Freezing one spin at a time: a lower bound for a seven-site cluster with 11 bonds in the Hubbard model

The seven sites have one orbital each, and the 11 bonds are 1–2–3–4–5, 6–7, 1–7, 2–4, 2–5, 2–7, 4–6 and 4–7. The Hamiltonian is H = −t Σ hᵢⱼ + U Σ nᵢ↑nᵢ↓, where hᵢⱼ = Σσ (c†ᵢσ cⱼσ + h.c.) hops along a bond. Here t = 1 and U = 8, so energies are in units of t.

We bound E₀, the lowest energy of this finite lattice model with four electrons, from below using only 7×7 matrices.

Bounds are rounded outwards (lower ones down, upper ones up), unless marked “about”. Gaps and percentages come from the printed numbers.

The one-electron levels are −3.529, −0.833, −0.618, 0, 1.361, 1.618 and 2, so four free electrons close a shell below a gap of 0.215. Minimizing the one-body part and the interaction separately gives about −8.72. From above, the best determinant found, which breaks spin symmetry with |n↑ − n↓| up to 0.64, gives −5.810 and a Lanczos vector of spin 0 over 441 determinants gives E₀ ≤ −6.777, a correlation energy of 0.967.

Every multiplet has a state with two electrons of each spin. Write H = H↑ + H↓, where H↑ has the up spins' one-body terms and half of the interaction. The down electrons don't move in H↑ (a Falicov–Kimball model), so its minimum is found by freezing them on two sites, raising those by 4, and filling the lowest two levels. H↓ has the same minimum. There are 21 patterns, in 10 symmetry classes, and all were bounded in interval arithmetic in <0.01 s. A bond is cut if just one of its ends holds a frozen electron.

frozen on | equivalent patterns | bonds cut | moving electrons there | energy ≥
{1, 3} | 4 | 4 | 0.04 | −3.8629
{3, 5} | 1 | 4 | 0.04 | −3.8211
{3, 7} | 2 | 6 | 0.08 | −3.5223
{1, 6} | 1 | 4 | 0.09 | −3.5170
{1, 4} | 2 | 7 | 0.12 | −3.5024
{1, 7} | 2 | 4 | 0.08 | −3.4955
{2, 3} | 4 | 5 | 0.09 | −3.4712
{1, 2} | 2 | 5 | 0.10 | −3.4597
{2, 7} | 2 | 7 | 0.19 | −2.8359
{2, 4} | 1 | 8 | 0.23 | −2.8287

With {1, 3} frozen, the filled levels are −3.215 and −0.647, and the next is 0.202. No pattern cuts fewer than its four bonds. Before rounding, the filled levels add up to the table's first energy, so E₀ ≥ 2×(−3.8629) = −7.7258. That closes 51% of the distance from −8.72 to the upper bound and leaves 98% of the correlation energy.

Nothing yet makes the frozen and the moving electrons share one density, as the two spins do at Sᶻ = 0 in any multiplet. Adding Σ wᵢ(nᵢ↑ − nᵢ↓) to H↑ and subtracting it from H↓ leaves H unchanged, and keeps the halves mirror images. A moving electron now pays wᵢ and a frozen one −wᵢ. The table gives mean densities per spin and site for the pattern above, each rounded on its own, and tuned values of w, with w₁ = 0.

equivalent sites | frozen | moving | trial state | w
1, 6 | 1/2 | 0.25 | 0.31 | 0
2, 4 | 0 | 0.34 | 0.27 | 0.36
3, 5 | 1/2 | 0.23 | 0.29 | 0.02
7 | 0 | 0.37 | 0.28 | 0.31

lowest patterns now | bonds cut | filled levels' sum ≥ | Σw over the pattern | energy ≥
{2, 3} | 5 | −3.1523 | 0.38 | −3.5323
{1, 4} | 7 | −3.1717 | 0.36 | −3.5317
{1, 3} | 4 | −3.5076 | 0.02 | −3.5276
{3, 7} | 6 | −3.1955 | 0.33 | −3.5255
{3, 5} | 4 | −3.4753 | 0.04 | −3.5153
{1, 2} | 5 | −3.1487 | 0.36 | −3.5087

So E₀ ≥ 2×(−3.5323) = −7.0646, and the gap shrinks by 70%, to 30% of the correlation energy. For other U and electron numbers N the same steps give:

U | N | a lowest pattern at w = 0 | bonds cut | E₀ ≥ | with tuned w | E₀ ≤ (determinant)
−4 | 4 | {1, 4} | 7 | −13.374 | −13.271 | −12.199
0.5 | 4 | {1, 3} | 4 | −8.525 | −8.464 | −8.422
2 | 4 | {1, 3} | 4 | −8.208 | −7.987 | −7.690
4 | 4 | {1, 3} | 4 | −7.979 | −7.585 | −6.943
16 | 4 | {1, 3} | 4 | −7.498 | −6.658 | −4.979
8 | 2 | {1} | 2 | −6.789 | −6.286 | −5.666
8 | 6 | {3, 5, 7} | 8 | −5.941 | −5.773 | −4.095
8 | 8 | {1, 2, 4, 7} | 6 | 1.430 | 2.568 | 4.135
8 | 10 | {1, 2, 3, 4, 7} | 4 | 17.509 | 17.867 | 19.018